Two-electron density-matrix bounds for quartet BeAl, (5e, 8o)

The bond length is set to 2.13 Å. H is the Coulomb Hamiltonian of 5 electrons in the 8 natural orbitals of a ⁴A₂ CASSCF/cc-pVTZ solution, with 6 inner orbitals (4 a₁, 1 b₁, 1 b₂) kept full. This finite model is defined by its integrals in double precision, and its lower bounds say nothing about the continuum.

Orbitals (C2v labels; main atomic weights; outer means beyond the valence shells):
1 (a₁): σ; Al 3s 65%, Be 2s 27%
2 (a₁): mixed σ; Be 2s 39%, Al 3p 32%
3 (b₁), 4 (b₂): π; Al 3p 71%, Be 2p 29%
5 (a₁): mixed σ; Al 3p 40%, Be 2p 27%
6 (b₁), 7 (b₂): π*; Be 2p 66%, Al 3p 29%
8 (a₁): partly outer σ

The determinant Φ with occupations |21110000⟩ and unpaired spins up lies at −256.4225 hartree. E is H's lowest quartet eigenvalue, in millihartree (mEh) from there, and −E will be called the correlation energy. How closely does each positivity condition bound E, and what does it forbid?

Energy bounds are rounded outwards (lower ones down, upper ones up). The gaps and percentages that follow come from the printed numbers, and are rounded down where marked ≥.

⟨H⟩ is linear in the one- and two-electron density matrices (the moments), so its minimum under conditions that every state obeys is a lower bound, here certified in interval arithmetic. The minimizing moments are called the optimum. With annihilators a, occupations n = a†a and their total N, ⟨B†B⟩ ≥ 0 for any linear combination B of monomials aa (D), a†a† (Q) or a†a (G). For aaa (T1) or a†aa (T2), the three-electron terms cancel in ⟨B†B + BB†⟩ ≥ 0. With S_z = S = 3/2, the sum rules are ⟨X(N↑ − 4)⟩ = ⟨X(N↓ − 1)⟩ = ⟨XS₊⟩ = 0 for X = 1 or a†a. They fix 6 ↑↑, 4 ↑↓ and 0 ↓↓ electron pairs, and 6, 28 and 21 hole pairs. The 876 distinct moments fill blocks of these sizes.
operators | A₁ | A₂ | B₁ | B₂
D, Q, ΔS_z = 0 | 24 | 8 | 16 | 16
D, Q, ΔS_z = ±1 | 8 | 4 | 8 | 8
G, ΔS_z = 0 | 48 | 16 | 32 | 32
G, ΔS_z = ±1 | 24 | 8 | 16 | 16
T1, ΔS_z = ±1/2 | 64 | 48 | 56 | 56
T1, ΔS_z = ±3/2 | 12 | 16 | 14 | 14
T2, ΔS_z = ±1/2 | 224 | 144 | 184 | 184
T2, ΔS_z = ±3/2 | 64 | 48 | 56 | 56

H couples Φ by V = 59 mEh to a function with occupations |12010100⟩ that lies Δ = 328 above it, so those two alone reach about Δ/2 − √(V² + Δ²/4) = −10. Full CI (144 ⁴A₂ functions) gives a state Ψ with the leading weights |21110000⟩ 0.899, |12010100⟩ 0.014, |12100010⟩ 0.014, |11111000⟩ 0.012, |01112000⟩ 0.0079, |10210100⟩ 0.0076 and occupations 1.902, 0.998, 0.976, 0.976, 0.048, 0.043, 0.043, 0.014. Ψ proves E ≤ −58.8297 and is numerically exact, so a lower bound's gap to that is its own slack. Among cheaper upper bounds, CISD (59 functions) gives −55.6, CISDT (116 functions) gives −58.35 and CISDTQ (142 functions) gives −58.8212, with excitations counted by orbital occupations.

In the ladder, Pauli caps each spin orbital at one electron. An eigenvalue is the least value of a condition's mean square over B with coefficients of norm 1, and the last column has those below −10⁻⁵ of the next two conditions, at each optimum.
conditions | E ≥ | gap | gap over −E | seconds | eigenvalues
D | −770 | 711.1703 | 1209% | 0.3 | Q −1.4, G −4.6
D+Pauli | −439 | 380.1703 | 646% | 0.3 | Q −0.51, G −2.2
DQ | −216.2 | 157.3703 | 268% | 0.3 | G −0.79, T1 −0.33
DG | −62.50 | 3.6703 | 6.2% | 0.5 | Q −0.0064, T1 −0.012
DQG | −62.43 | 3.6003 | 6.1% | 0.5 | T1 −0.0075, T2 −0.011
DQG+T1 | −60.89 | 2.0603 | 3.5% | 1 | T2 −0.0041
DQG+T2 | −58.9316 | 0.1019 | 0.17% | 6.3 | –
DQG+T1+T2 | −58.9316 | 0.1019 | 0.17% | 6.9 | –

D alone lets orbital 1 [σ] hold 2.30 electrons, and Pauli closes 47% of the D gap.

The D+Pauli optimum violates Q, for example on orbitals 1 [σ] and 3 [π]. For B = a†₁↑a†₃↑, B†B = (1−n₁↑)(1−n₃↑) = 1 − n₁↑ − n₃↑ + n₁↑n₃↑ has the mean 0.001 in Ψ, but −0.501 in that optimum. In all, Q closes 59% of the D+Pauli gap. Imposing this inequality alone gives E ≥ −436, or 1.3% of the gain from Q. All of Q on these 2 orbitals gives E ≥ −433, or 2.7% of that gain.

The DQ optimum violates G, for example on orbital 1 [σ]. For B = a†₁↑a₁↓, B†B = (1−n₁↑)n₁↓ = n₁↓ − n₁↑n₁↓ has the mean 0.003 in Ψ, but −0.097 in that optimum. In all, G closes 98% of the DQ gap. Imposing this inequality alone gives E ≥ −211.1, or 3.3% of the gain from G.

The DG optimum violates Q, for example on orbitals 3, 4 [π] and 6, 7 [π*]. Take B₁ = a†₆↑a†₇↑ and B₂ = a†₃↑a†₄↑.
rounded mean of | Ψ | DG
B₁†B₁ = (1−n₆↑)(1−n₇↑) = 1 − n₆↑ − n₇↑ + n₆↑n₇↑ | 0.928 | 0.929
B₂†B₂ = (1−n₃↑)(1−n₄↑) = 1 − n₃↑ − n₄↑ + n₃↑n₄↑ | 0.008 | 0.003
B₁†B₂ = a₇↑a₆↑a†₃↑a†₄↑ = a†₃↑a†₄↑a₇↑a₆↑ | 0.079 | 0.096
In the last column the cross term's size exceeds the Cauchy–Schwarz limit √(0.929×0.003) = 0.053. For B = B₁ − 7B₂, ⟨B†B⟩ = 0.929 + 49×0.003 − 14×0.096 = −0.268, against 0.214 in Ψ. In all, Q closes 1.9% of the DG gap. Imposing this 2×2 block alone gives E ≥ −62.45, or 71% of the gain from Q. All of Q on these 4 orbitals gives E ≥ −62.45, or 71% of that gain.

The DQG optimum violates T1, for example on orbitals 1 [σ], 2, 5 [mixed σ] and 8 [partly outer σ]. Take B₁ = a₈↑a₂↑a₁↑ and B₂ = a₈↑a₅↑a₁↑ (braces are anticommutators).
rounded mean of | Ψ | DQG
{B₁†, B₁} = n₁↑n₂↑n₈↑ + (1−n₁↑)(1−n₂↑)(1−n₈↑) = 1 − n₁↑ − n₂↑ − n₈↑ + n₁↑n₂↑ + n₁↑n₈↑ + n₂↑n₈↑ | 0.0020 | 0.0014
{B₂†, B₂} = n₁↑n₅↑n₈↑ + (1−n₁↑)(1−n₅↑)(1−n₈↑) | 0.0035 | −0.0007
{B₁†, B₂} = [n₁↑n₈↑ − (1−n₁↑)(1−n₈↑)]a†₂↑a₅↑ = −(1 − n₁↑ − n₈↑)a†₂↑a₅↑ | 0.0006 | 0.0038
The last column's −0.0007 for B₂ is already impossible, and the cross term makes it worse. For B = B₁ − B₂, ⟨B†B + BB†⟩ = 0.0014 − 0.0007 − 2×0.0038 = −0.0069, against 0.0043 in Ψ. In all, T1 closes 43% of the DQG gap. Imposing this 2×2 block alone gives E ≥ −62.34, or 5.8% of the gain from T1. All of T1 on these 4 orbitals gives E ≥ −62.34, or 5.8% of that gain.

The DQG optimum violates T2, for example on orbitals 3 [π] and 6 [π*]. For B = a†₃↓a₆↑a₃↑, {B†, B} = n₃↑(1−n₃↓)n₆↑ + (1−n₃↑)n₃↓(1−n₆↑) = n₃↓ − n₃↑n₃↓ + n₃↑n₆↑ − n₃↓n₆↑ has the mean 0.003 in Ψ, but −0.004 in that optimum. In all, T2 closes 97% of the DQG gap. Imposing this inequality alone gives E ≥ −62.38, or 1.4% of the gain from T2. All of T2 on these 2 orbitals gives E ≥ −62.38, or 1.4% of that gain.

The DQG+T1 optimum violates T2, for example on orbitals 1 [σ], 3 [π], 6 [π*] and 8 [partly outer σ]. Take B₁ = a†₁↓a₈↑a₆↑ and B₂ = a†₃↓a₆↑a₃↑.
rounded mean of | Ψ | DQG+T1
{B₁†, B₁} = (1−n₁↓)n₆↑n₈↑ + n₁↓(1−n₆↑)(1−n₈↑) = n₁↓ − n₁↓n₆↑ − n₁↓n₈↑ + n₆↑n₈↑ | 0.90686 | 0.90136
{B₂†, B₂} = n₃↑(1−n₃↓)n₆↑ + (1−n₃↑)n₃↓(1−n₆↑) | 0.00256 | 0.00052
{B₁†, B₂} = [n₆↑ + (1−n₆↑)]a†₃↓a†₈↑a₃↑a₁↓ = a†₃↓a†₈↑a₃↑a₁↓ | 0.02383 | 0.02516
In the last column the cross term's size exceeds the Cauchy–Schwarz limit √(0.90136×0.00052) = 0.02165. For B = B₁ − 28B₂, ⟨B†B + BB†⟩ = 0.90136 + 784×0.00052 − 56×0.02516 = −0.09992, against 1.57942 in Ψ. In all, T2 closes 95% of the DQG+T1 gap. Imposing this 2×2 block alone gains next to nothing. All of T2 on these 4 orbitals gains next to nothing.

The optima's moments, here and above, are uncertified. In this selection, n with no arrow counts both spins, and S is an orbital's spin.
rounded mean of | Ψ | DQG+T1+T2 | DQG+T1 | DQG | DQ
n₁ | 1.902 | 1.901 | 1.894 | 1.888 | 1.560
n₂ | 0.998 | 0.997 | 1.000 | 1.004 | 0.966
n₃, n₄ | 0.976 | 0.976 | 0.967 | 0.965 | 0.813
n₅ | 0.048 | 0.049 | 0.062 | 0.071 | 0.313
n₆, n₇ | 0.043 | 0.043 | 0.046 | 0.045 | 0.201
n₈ | 0.014 | 0.014 | 0.016 | 0.019 | 0.132
a†₅↑a†₅↓a₁↓a₁↑ | −0.085 | −0.085 | −0.087 | −0.084 | −0.144
a†₆↑a†₆↓a₁↓a₁↑ | −0.039 | −0.039 | −0.040 | −0.042 | 0.018
a†₈↑a†₈↓a₁↓a₁↑ | −0.032 | −0.032 | −0.037 | −0.040 | −0.031
S₃·S₄ | 0.233 | 0.232 | 0.229 | 0.225 | 0.182
S₂·S₃ | 0.227 | 0.226 | 0.224 | 0.224 | 0.151

So −58.9316 ≤ E ≤ −58.8297. CISD provably holds at least 55.6/62.43 ≥ 89.0% of the correlation energy by DQG, and 55.6/58.9316 ≥ 94.3% by DQG+T1+T2.